Effective mass along ∇x from the ground state's density, in a tetragonal lattice with space group P4̄2c

In the infinite continuum, H = −∇² + (∇²√ρ)/√ρ has ground state √ρ, where

ρ = 1 − 0.25 C₁ − 0.3 C₂ + 0.5 C₃
C₁ = cos x + cos y
C₂ = cos x sin z − cos y sin z
C₃ = sin 2x sin y cos z − sin x sin 2y cos z

The coordinates are the phases of the reciprocal basis vectors, in which ∇² = ∂x² + ∂y² + 1.5∂z². For small k along ∇x the lowest band is φ|k|². Bound φ = m/m*, which is also a mean-field condensate's superfluid fraction at this density.

Bounds and percentage ranges are rounded outwards (lower limits down, upper ones up). Percentages come from the printed numbers.

For periodic u, the state √ρ exp(iκ(x + u)) has energy κ²J, where J = ⟨ρ|∇(x + u)|²⟩ is a mean over the cell. The best u is exact to order κ², so φ = min J. Subdividing the cell proves 0.12 ≤ ρ ≤ 1.88, so φ ≥ 0.12. By Cauchy–Schwarz, any conserved current also gives a lower bound. A uniform one gives φ ≥ 1/⟨1/ρ⟩ ≥ 0.78, and straight streamlines (Leggett) the mean of each line's harmonic mean, φ ≥ 0.85. At fixed x, ρ averages to 1 − 0.25 cos x, so the best u(x) gives the harmonic mean of that, φ ≤ 0.969.

Any u has a residual r = ∇·ρ∇(x + u), and correcting it would lower J by exactly ⟨r (−∇·ρ∇)⁻¹ r⟩. Replacing ρ there by its extremes puts the minimum between J − R/0.12 and J − R/1.88, where R = ⟨r (−∇²)⁻¹ r⟩. These 32 waves are needed, with −∇²f = tf:

wave | t | mean square
f₁ = sin x | 1 | 1/2
f₂ = sin x sin z | 2.5 | 1/4
f₃ = cos 2x sin y cos z | 6.5 | 1/8
f₄ = cos x sin 2y cos z | 6.5 | 1/8
f₅ = sin x cos y | 2 | 1/4
f₆ = sin x cos y sin z | 3.5 | 1/8
f₇ = cos x sin y cos z | 3.5 | 1/8
f₈ = sin 2x | 4 | 1/2
f₉ = sin 2x sin z | 5.5 | 1/4
f₁₀ = sin 2y cos z | 5.5 | 1/4
f₁₁ = cos x sin y sin 2z | 8 | 1/8
f₁₂ = sin x cos y cos 2z | 8 | 1/8
f₁₃ = cos 2x sin 2y cos z | 9.5 | 1/8
f₁₄ = sin 3x cos y | 10 | 1/4
f₁₅ = sin 2x cos 2z | 10 | 1/4
f₁₆ = sin x cos 3y | 10 | 1/4
f₁₇ = sin 2y sin 2z | 10 | 1/4
f₁₈ = cos 3x sin y cos z | 11.5 | 1/8
f₁₉ = cos x sin 3y cos z | 11.5 | 1/8
f₂₀ = cos 2x sin 2y sin 2z | 14 | 1/8
f₂₁ = sin 4x | 16 | 1/2
f₂₂ = cos 3x sin y sin 2z | 16 | 1/8
f₂₃ = sin 3x cos y cos 2z | 16 | 1/8
f₂₄ = cos x sin 3y sin 2z | 16 | 1/8
f₂₅ = sin x cos 3y cos 2z | 16 | 1/8
f₂₆ = sin 3x cos 3y | 18 | 1/4
f₂₇ = sin 4x cos 2y | 20 | 1/4
f₂₈ = sin 2x cos 4y | 20 | 1/4
f₂₉ = sin 4x cos 2z | 22 | 1/4
f₃₀ = sin 3x cos 3y cos 2z | 24 | 1/8
f₃₁ = sin 4x cos 2y cos 2z | 26 | 1/8
f₃₂ = sin 2x cos 4y cos 2z | 26 | 1/8

∇x·∇C₁ = −f₁, ∇x·∇C₂ = −f₂ and ∇x·∇C₃ = 2 f₃ − f₄. So u = 0 has r = 0.25 f₁ + 0.3 f₂ + f₃ − 0.5 f₄ and R = 0.25²×(1/2)/1 + 0.3²×(1/4)/2.5 + 1²×(1/8)/6.5 + 0.5²×(1/8)/6.5 ≈ 0.06429, giving 0.464 ≤ φ ≤ 0.966, which gains nothing from below. Next vary u in f₁, f₂, f₃ and f₄.

−∇·(C₁∇f₁) = f₅ + f₈
−∇·(C₂∇f₁) = −f₆ + f₉
−∇·(C₃∇f₁) = −(1/2) f₇ + f₁₃ − (3/2) f₁₈
−∇·(C₁∇f₂) = (5/2) f₆ + (7/4) f₉
−∇·(C₂∇f₂) = −(1/2) f₅ + (1/2) f₈ + 2 f₁₂ − (5/4) f₁₅
−∇·(C₃∇f₂) = (1/2) f₁₁ − (3/4) f₁₇ + (5/4) f₂₀ − (3/2) f₂₂
−∇·(C₁∇f₃) = (9/4) f₇ + (15/4) f₁₃ + (17/4) f₁₈
−∇·(C₂∇f₃) = (3/2) f₁₁ − (9/4) f₂₀ + (5/2) f₂₂
−∇·(C₃∇f₃) = (1/8) f₅ + (1/2) f₁₂ − (5/8) f₁₄ − (5/8) f₁₆ + f₂₁ − f₂₃ − f₂₅ + (9/8) f₂₆ − (5/4) f₂₇ + (11/8) f₂₉ + (3/2) f₃₀ − (13/8) f₃₁
−∇·(C₁∇f₄) = (9/4) f₇ + (11/4) f₁₀ + (15/4) f₁₃ + (17/4) f₁₉
−∇·(C₂∇f₄) = −(3/2) f₁₁ + (7/4) f₁₇ + (9/4) f₂₀ − (5/2) f₂₄
−∇·(C₃∇f₄) = (1/8) f₅ − (1/4) f₈ + (1/2) f₁₂ + (5/8) f₁₄ − (5/8) f₁₅ − (5/8) f₁₆ + f₂₃ − f₂₅ − (9/8) f₂₆ + (5/4) f₂₈ − (3/2) f₃₀ + (13/8) f₃₂

With coefficients c₁, c₂, c₃ and c₄, J = 1 − 0.25 c₁ − 0.15 c₂ − 0.25 c₃ + 0.125 c₄ + 0.5 c₁² + 0.625 c₂² + 0.8125 c₃² + 0.8125 c₄². Near its minimum, u = 0.25 f₁ + 0.12 f₂ + 0.15 f₃ − 0.08 f₄ has J ≈ 0.9357 and
r = 0.025 f₃ + 0.02 f₄ + 0.040125 f₅ + 0.101875 f₇ + 0.0705 f₈ + 0.1275 f₉ − 0.055 f₁₀ + 0.0735 f₁₁ + 0.0545 f₁₂ − 0.059375 f₁₃ + 0.071875 f₁₄ − 0.07 f₁₅ + 0.021875 f₁₆ + 0.003 f₁₇ + 0.346875 f₁₈ − 0.085 f₁₉ − 0.23025 f₂₀ − 0.075 f₂₁ + 0.2025 f₂₂ + 0.115 f₂₃ + 0.06 f₂₄ + 0.035 f₂₅ − 0.129375 f₂₆ + 0.09375 f₂₇ + 0.05 f₂₈ − 0.103125 f₂₉ − 0.1725 f₃₀ + 0.121875 f₃₁ + 0.065 f₃₂.
Then R ≈ 0.00577 (its largest parts being 23% from f₁₈, 13% from f₉ and 11% from f₈), so 0.887 ≤ φ ≤ 0.933. The best u has the symmetry of ∇x·∇ρ, and all such waves up to a cutoff give:

symmetrized waves in u | J ≤ | φ ≥ | φ ≤ | width/(1 − φ) | time
15 with t ≤ 6.5 | 0.934 | 0.900 | 0.932 | 45% | 1 ms
33 with t ≤ 11 | 0.933 | 0.903 | 0.932 | 40% | 5 ms
75 with t ≤ 19 | 0.9297 | 0.9212 | 0.9292 | 11% | 2 ms
167 with t ≤ 33.5 | 0.9286 | 0.9267 | 0.9285 | 2.5% | 8 ms
368 with t ≤ 57.5 | 0.92828 | 0.92789 | 0.92825 | 0.50% | 22 ms

So 1.07729 ≤ m*/m ≤ 1.07772. The table's percentages take 1 − φ as 0.07175. Second order in ρ − 1 gives 1 − 0.06429, which is provably too high, by 10% to 11% of 1 − φ. Along ∇z, φ lies in [0.9530, 0.9531], so that direction is lighter.

Changing the modulation gives:

ρ | second order | certified φ
1 − 0.125 C₁ − 0.15 C₂ + 0.25 C₃ | 0.9839 | [0.9835, 0.9836]
1 − 0.3 C₂ + 0.5 C₃ | 0.9670 | [0.9638, 0.9640]
1 − 0.25 C₁ + 0.5 C₃ | 0.9447 | [0.9398, 0.9400]
1 − 0.25 C₁ − 0.3 C₂ | 0.9598 | [0.9575, 0.9576]